The best shape of cluster for the extended Hubbard model on the square lattice of plaquettes at n = 1

Spin-½ electrons move on an infinite two-dimensional lattice with sites A, B, C and D in each cell. Each cell's bonds, with the far end's cell offset in brackets, are of two types:
  α (in plaquettes): A–B, A–C, B–D, C–D, with t = 1, V = 1
  β (between plaquettes): B–A(1,0), D–C(1,0), C–A(0,1), D–B(0,1), with t = 0.8, V = 0.8
Each site has four bonds.

  H = Σ_bonds [−t T_ij + V q_i q_j] + Σ_sites (U/2) q_i²,

with T_ij = Σ_σ (c†_iσ c_jσ + h.c.) and q_i = n_i − 1. Here U = 1. There is n = 1 electron per site, and e is the ground-state energy per site.

Which of these clusters of seven sites gives the highest lower bound on e? Sites are named by position, so B10 is site B of cell (1,0).
  (a) B02 B11 C11 D11 A12 C20 A21
  (b) A01 B01 B02 C10 A11 C11 A12
  (c) A00 B00 B01 A10 C10 D10 A11
  (d) A01 B01 A10 C10 A11 B11 C11
  (e) B00 C00 D00 B01 C10 A11 B11
  (f) B00 C00 D00 A01 B01 C10 A11
  (g) A00 B00 C00 D00 A01 B01 A10
  (h) A00 B00 C00 D00 A01 B01 C10
  (i) A00 B00 C00 D00 A01 B01 C01

Bounds are rounded outwards (lower ones down, upper ones up). Gaps come from the printed numbers.

Averaging a ground state over the lattice's symmetries keeps its energy and gives equivalent terms equal means. All sites are equivalent. So if a cluster operator h has the same total coefficient, for each type of term, as one cell of H, then 4e = ⟨h⟩, which is at least the lowest level λ of h over all sectors of particle number and Sᶻ. Particle–hole symmetry makes a chemical potential unnecessary. A cluster's means refer to the lowest state of h, or to a mixture if there are several. A cell has four α bonds and four β bonds, so with the sites numbered as listed, equal weights are:
cluster | bonds | shape | weight of a bond (α, β) | of a site
(a) | α 24 34, β 15 27 35 67 | path | 2, 1 | 4/7
(b) | α 12 56, β 25 37 45 67 | tree | 2, 1 | 4/7
(c) | α 12 45 56, β 24 37 57 | tree | 4/3, 4/3 | 4/7
(d) | α 12 34 56 57, β 25 45 | tree | 1, 2 | 4/7
(e) | α 13 23 67, β 34 35 46 56 | 4-ring, three dangling sites | 4/3, 1 | 4/7
(f) | α 13 23 45, β 24 35 36 57 67 | two 4-rings, one dangling site | 4/3, 4/5 | 4/7
(g) | α 12 13 24 34 56, β 27 35 46 | two 4-rings, one dangling site | 4/5, 4/3 | 4/7
(h) | α 12 13 24 34 56, β 35 46 47 | two 4-rings, one dangling site | 4/5, 4/3 | 4/7
(i) | α 12 13 24 34 56 57, β 35 46 | two 4-rings, one dangling site | 2/3, 2 | 4/7

Upper bounds come from trial states. Uncorrelated sites, filled at random so as to minimize just the on-site terms, have energy 0. A Hartree–Fock state (densities that differ by up to 1.66 on equivalent sites) gives e ≤ −1.8420. Separate strips holding 7/8 of the bonds, in matrix-product states of bond dimension 50, give e ≤ −1.7793. A gap is the distance from a lower bound to −1.8420, relative to the energy 1.8420 gained over the uncorrelated sites.

N lists the particle numbers in one optimal mixture, with uncertified probabilities.
cluster | equal weights | optimized weights | gap | N | seconds
(a) | −2.7256 | −2.6083 | 42% | 6 (0.356), 7 (0.288), 8 (0.356) | 0.6
(b) | −2.9702 | −2.5862 | 40% | 4 (0.01), 6 (0.35), 7 (0.36), 8 (0.27), 10 (0.01) | 3
(c) | −2.6747 | −2.3406 | 27% | 6 (0.370), 7 (0.258), 8 (0.370), others (0.002) | 2
(d) | −2.3653 | −2.0424 | 11% | 2 (0.031), 6 (0.324), 7 (0.290), 8 (0.324), 12 (0.031) | 1
(e) | −2.2710 | −2.0457 | 11% | 4 (0.325), 5 (0.032), 6 (0.011), 7 (0.264), 8 (0.011), 9 (0.032), 10 (0.325) | 1
(f) | −2.3568 | −2.0213 | 9.7% | 4 (0.02), 5 (0.03), 6 (0.49), 7 (0.14), 8 (0.27), 9 (0.03), 10 (0.02) | 2
(g) | −2.2810 | −2.1719 | 18% | 6 (0.41), 7 (0.21), 8 (0.38) | 2
(h) | −2.2373 | −1.9996 | 8.6% | 6 (0.499), 8 (0.500), others (0.001) | 2
(i) | −2.4303 | −2.1584 | 17% | 5 (0.027), 6 (0.326), 7 (0.219), 8 (0.401), 9 (0.027) | 2

Cluster (h) is best either way. Reweighting helps (b) most, by 0.3840.

The weights of (a) round to
  h = −4(T_24 + T_34)/2 − 0.84(T_15 + T_67)/2 − 2.36(T_27 + T_35)/2 + 0.37(q_1² + q_6²)/2 + 0.85(q_2² + q_3²)/2 + 0.34 q_4² + 0.44(q_5² + q_7²)/2 + 4(q_2 q_4 + q_3 q_4)/2 + 0.81(q_1 q_5 + q_6 q_7)/2 + 2.39(q_2 q_7 + q_3 q_5)/2.
With 0, 1, 2, … electrons the lowest levels are about 9.20, 2.25, −3.54, −6.32, −8.80, −9.62, −10.433, −10.432, −10.433, −9.62, −8.80, −6.32, −3.54, 2.25, 9.20. The proved minimum gives e ≥ −10.4332/4 = −2.6083.

The weights of (f) round to
  h = −1.88 T_13 − 1.91 T_23 − 0.21 T_45 − 0.17 T_24 − 1.49 T_35 − 1.4 T_36 − 0.08 T_57 − 0.06 T_67 + 0.99 q_1² + 1.08 q_2² − 1.36 q_3² − 0.16 q_4² + 0.86 q_5² + 0.59 q_6² + 1.77 q_1 q_3 + 2.19 q_2 q_3 + 0.04 q_4 q_5 − 0.12 q_2 q_4 + 1.99 q_3 q_5 + 1.34 q_3 q_6 + 0.13 q_5 q_7 − 0.14 q_6 q_7.
The levels are about 9.20, 1.12, −8.043, −8.060, −8.084, −8.080, −8.086, −8.083, −8.086, −8.080, −8.084, −8.060, −8.043, 1.12, 9.20. The proved minimum gives e ≥ −8.0862/4 ≥ −2.0216. A separate certificate, not shown, has less rounded coefficients, and its own minimum over all particle numbers gives −2.0213.

For (h), h is the sum over rows of the coefficient times the average of the operators.
operators | equal share | mean at equal shares (uncertified) | optimized coefficient, rounded
T_ij on α bonds, total −4:
  T_12 | 1/5 | 1.35 | −0.21
  T_13 | 1/5 | 0.82 | −0.28
  T_24 | 1/5 | 0.57 | −1.63
  T_34 | 1/5 | 0.25 | −1.74
  T_56 | 1/5 | 0.94 | −0.14
T_ij on β bonds, total −3.2:
  T_35 | 1/3 | 1.18 | −0.21
  T_46 | 1/3 | 0.82 | −1.52
  T_47 | 1/3 | 1.21 | −1.47
q_i², total 2:
  q_1² | 1/7 | 0.67 | −0.1
  q_2² | 1/7 | 0.70 | 0.87
  q_3² | 1/7 | 0.71 | 0.99
  q_4² | 1/7 | 0.69 | −1.31
  q_5² | 1/7 | 0.69 | −0.05
  q_6² | 1/7 | 0.76 | 0.77
  q_7² | 1/7 | 0.78 | 0.83
q_i q_j on α bonds, total 4:
  q_1 q_2 | 1/5 | −0.59 | −0.12
  q_1 q_3 | 1/5 | −0.47 | 0.18
  q_2 q_4 | 1/5 | −0.43 | 1.85
  q_3 q_4 | 1/5 | −0.41 | 2.28
  q_5 q_6 | 1/5 | −0.55 | −0.19
q_i q_j on β bonds, total 3.2:
  q_3 q_5 | 1/3 | −0.57 | 0.15
  q_4 q_6 | 1/3 | −0.52 | 1.69
  q_4 q_7 | 1/3 | −0.63 | 1.36
The levels are about 9.20, 1.32, −7.61, −7.75, −7.94, −7.93, −7.998, −7.999, −7.998, −7.93, −7.94, −7.75, −7.61, 1.32, 9.20. The proved minimum gives e ≥ −7.9995/4 ≥ −1.9999. A separate certificate with less rounded coefficients gives −1.9996. Equal weights let ⟨T_12⟩ exceed ⟨T_34⟩ by 1.10, and the optimum brings both to about 0.79.

The gap 0.1576 of (h) splits among the terms of H by the difference of their uncertified means:
term | coefficient per site | mean in the bound | in the best trial state | part of the gap
T_ij on α bonds | −1 | 0.79124 | 0.59526 | 0.1960
T_ij on β bonds | −0.8 | 0.75993 | 0.45812 | 0.2414
q_i² | 0.5 | 0.72901 | 0.84356 | 0.0573
q_i q_j on α bonds | 1 | −0.53862 | −0.73141 | −0.1928
q_i q_j on β bonds | 0.8 | −0.53284 | −0.71335 | −0.1444
These approximate parts add up to 0.1575.

Two shapes can share H, each adding its own λ. Pairing (h) with (a), (b), (c), (d), (e), (f), (g) or (i) gains nothing at this precision.

Result: −1.9996 ≤ e ≤ −1.8420, a gap of 8.6%. The lower bound comes from the separate certificate for cluster (h).

With U and V tripled, the optimized bounds become (a) −4.3851, (b) −4.3234, (c) −4.2230, (d) −4.1178, (e) −4.1193, (f) −4.1158, (g) −4.2128, (h) −4.1139 and (i) −4.2125, so the lead is unchanged.